Spin conditions in density-matrix bounds: ScCH, (6e, 9o)

The model geometry, chosen for the triplet, is linear, with these bond lengths in Å: Sc–C 1.88; C–H 1.11. H is the Coulomb Hamiltonian of 6 electrons in the 9 natural orbitals of a CASSCF/cc-pVDZ solution, averaged equally over ³B₁ and ¹B₂, with 11 inner orbitals (7 a₁, 2 b₁, 2 b₂) kept full. This finite model is defined by its integrals in double precision, and its lower bounds say nothing about the continuum.

Orbitals (C2v labels; main atomic weights; outer means beyond the valence shells):
1 (a₁): σ(Sc–C); C 2s 54%, C 2p 25%
2 (b₂): π(Sc–C); C 2p 66%, Sc 3d 31%
3 (b₁): π(Sc–C); C 2p 65%, Sc 3d 32%
4 (a₁): Sc 4sσ
5 (b₁): π*(Sc–C); Sc 3d 60%, C 2p 34%
6 (b₂): π*(Sc–C); Sc 3d 61%, C 2p 33%
7 (a₁): σ*(Sc–C); Sc 3d 46%, C 2s 15%, non-valence 28%
8 (a₁), 9 (a₂): outer C dδ

The determinant Φ with occupations |221100000⟩ and unpaired spins up lies at −798.0632 hartree. E is H's lowest triplet eigenvalue, in millihartree (mEh) from there, and −E will be called the correlation energy. How much does each way of imposing the spin tighten the lower bound, and can the bounds order the triplet and the singlet of this H?

Energy bounds are rounded outwards (lower ones down, upper ones up). The gaps and percentages that follow come from the printed numbers.

⟨H⟩ is linear in the one- and two-electron density matrices (the moments), so its minimum under conditions that every state obeys is a lower bound, here certified in interval arithmetic. The minimizing moments are called the optimum. With annihilators a, occupations n = a†a and their total N, ⟨B†B⟩ ≥ 0 for any linear combination B of monomials aa (D), a†a† (Q) or a†a (G). For aaa (T1) or a†aa (T2), the three-electron terms cancel in ⟨B†B + BB†⟩ ≥ 0. T2′ is ⟨B†B + CC†⟩ ≥ 0, where C is of type a†aa and B adds single annihilators to it.

Full CI (858 ³B₁ functions) gives a state Ψ with the leading weights |221100000⟩ 0.910, |201102000⟩ 0.023, |210111000⟩ 0.021, |111101100⟩ 0.011, |211101000⟩ 0.0078, |120110100⟩ 0.0059 and occupations 1.962, 1.899, 0.970, 0.999, 0.037, 0.095, 0.027, 0.005, 0.005. Another triplet lies at most about 0.16 mEh higher, so an optimum may resemble a mixture of states more than Ψ. Ψ proves E ≤ −97.442 and is numerically exact, so a lower bound's gap to that is its own slack. The lowest singlet (¹B₂, led by |212100000⟩ 0.907, |210120000⟩ 0.025) is at most −94.005, the lowest quintet (⁵B₂, led by |211110000⟩ 0.938, |201111000⟩ 0.029) is at most 55.9 and the lowest septet (⁷A₁, led by |111111000⟩ 0.960, |011111100⟩ 0.033) is at most 384.8.

With only ⟨X(N − 6)⟩ = 0, for X = 1 or a†a, every spin is admitted. ⟨X(S_z − 1)⟩ = 0 admits every S ≥ 1. ⟨S²⟩ = 2 on spin-averaged moments admits mixtures, such as 2/3 singlet and 1/3 quintet (2/3×0 + 1/3×6 = 2). Those trial states give 2/3×(−94.005) + 1/3×55.9 ≈ −44.0, which is above E, so this mixture does no harm. One can also fix ⟨S²⟩ together with any S_z of the triplet. In the top component, S_z = 1, which is Ψ's and has 4 ↑ and 2 ↓ electrons, ⟨S₋S₊⟩ = 2 − 1×2 = 0, so ⟨XS₊⟩ = 0 as well.

Lower bounds on E, with gaps over the correlation energy (– was not run):
imposed | moments | DQG | DQG+T1 | DQG+T1+T2′ | seconds | ⟨S²⟩ at DQG
no spin | 498 | −121.7 (25%) | −118.4 (22%) | −101.26 (3.9%) | 0.2/0.5/4.5 | 2.12
S², averaged | 498 | −121.6 (25%) | −118.3 (21%) | −101.05 (3.7%) | 0.2/0.7/4.3 | 2.00
S_z = 1 alone | 1,279 | −112.26 (15%) | −108.35 (11%) | – | 7.6/16 | 2.08
S², S_z = 0 | 1,279 | −121.2 (24%) | −117.13 (20%) | – | 2.6/20 | 2.00
S², S_z = 1, S₊ | 1,279 | −111.52 (14%) | −108.09 (11%) | −98.627 (1.2%) | 3.3/8.0/41 | 2.00

The top component closes 42% of the averaged DQG gap.

With S_z = 1 alone, the DQG optimum breaks ⟨XS₊⟩ = 0 for X = a†₃↓a₃↑.
term of XS₊ | Ψ | that optimum
a†₁↑a†₃↓a₃↑a₁↓ | −0.001 | −0.001
a†₂↑a†₃↓a₃↑a₂↓ | 0.001 | 0.015
n₃↓ − n₃↑n₃↓ | 0.004 | 0.023
a†₃↓a†₄↑a₄↓a₃↑ | −0.001 | 0.000
a†₃↓a†₅↑a₅↓a₃↑ | 0.000 | −0.005
a†₃↓a†₆↑a₆↓a₃↑ | −0.003 | 0.002
a†₃↓a†₇↑a₇↓a₃↑ | 0.000 | 0.002
a†₃↓a†₈↑a₈↓a₃↑ | 0.000 | −0.001
a†₃↓a†₉↑a₉↓a₃↑ | 0.000 | −0.001
sum | 0.000 | 0.034

Even in the top component, the DQG optimum violates T1, for example on orbitals 1 [σ(Sc–C)], 3 [π(Sc–C)], 5 [π*(Sc–C)] and 7 [σ*(Sc–C)]. Take B₁ = a₇↓a₇↑a₃↑ and B₂ = a₇↑a₅↑a₁↓ (braces are anticommutators).
rounded mean of | Ψ | DQG
{B₁†, B₁} = n₃↑n₇↑n₇↓ + (1−n₃↑)(1−n₇↑)(1−n₇↓) = 1 − n₃↑ − n₇↑ − n₇↓ + n₃↑n₇↑ + n₃↑n₇↓ + n₇↑n₇↓ | 0.0316 | 0.0450
{B₂†, B₂} = n₁↓n₅↑n₇↑ + (1−n₁↓)(1−n₅↑)(1−n₇↑) | 0.0122 | 0.0020
{B₁†, B₂} = −[n₇↑ + (1−n₇↑)]a†₃↑a†₇↓a₅↑a₁↓ = −a†₃↑a†₇↓a₅↑a₁↓ | 0.0105 | 0.0143
In the last column the cross term's size exceeds the Cauchy–Schwarz limit √(0.0450×0.0020) = 0.0095. For B = B₁ − 3B₂, ⟨B†B + BB†⟩ = 0.0450 + 9×0.0020 − 6×0.0143 = −0.0228, against 0.0784 in Ψ. Alone, this 2×2 block gives E ≥ −111.50, closing 0.1% of the gap.

There too, the DQG optimum violates T2, for example on orbitals 1 [σ(Sc–C)], 2 [π(Sc–C)], 6 [π*(Sc–C)] and 7 [σ*(Sc–C)]. Take B₁ = a†₇↓a₆↑a₁↑ and B₂ = a†₁↓a₂↑a₁↑.
rounded mean of | Ψ | DQG
{B₁†, B₁} = n₁↑n₆↑(1−n₇↓) + (1−n₁↑)(1−n₆↑)n₇↓ = n₇↓ + n₁↑n₆↑ − n₁↑n₇↓ − n₆↑n₇↓ | 0.0393 | 0.0432
{B₂†, B₂} = n₁↑(1−n₁↓)n₂↑ + (1−n₁↑)n₁↓(1−n₂↑) | 0.0114 | 0.0001
{B₁†, B₂} = [n₁↑ + (1−n₁↑)]a†₁↓a†₆↑a₇↓a₂↑ = a†₁↓a†₆↑a₇↓a₂↑ | −0.0134 | −0.0140
In the last column the cross term's size exceeds the Cauchy–Schwarz limit √(0.0432×0.0001) = 0.0021. For B = B₁ + 2B₂, ⟨B†B + BB†⟩ = 0.0432 + 4×0.0001 − 4×0.0140 = −0.0124, against 0.0313 in Ψ. Alone, this 2×2 block gives E ≥ −111.48, closing 0.3% of the gap.

With averaged moments, the DQG optimum violates T1, for example on orbitals 3 [π(Sc–C)] and 5 [π*(Sc–C)]. For B = a₅↑a₃↓a₃↑, {B†, B} = n₃↑n₃↓n₅↑ + (1−n₃↑)(1−n₃↓)(1−n₅↑) = 1 − n₃↑ − n₃↓ − n₅↑ + n₃↑n₃↓ + n₃↑n₅↑ + n₃↓n₅↑ has the mean 0.019 in the averaged Ψ, but −0.019 in that optimum.

The singlet is bounded with averaged moments and ⟨S²⟩ = 0. With the top component's bounds and the two trial energies, that encloses its height above the triplet.
conditions | singlet ≥ | at least | at most
DQG | −116.5 | −116.5 − (−97.442) = −19.058 | −94.005 − (−111.52) = 17.515
DQG+T1 | −113.05 | −113.05 − (−97.442) = −15.608 | −94.005 − (−108.09) = 14.085
DQG+T1+T2′ | −96.47 | −96.47 − (−97.442) = 0.972 | −94.005 − (−98.627) = 4.622
DQG+T1+T2′ proves that the triplet is the lower of the two in these orbitals.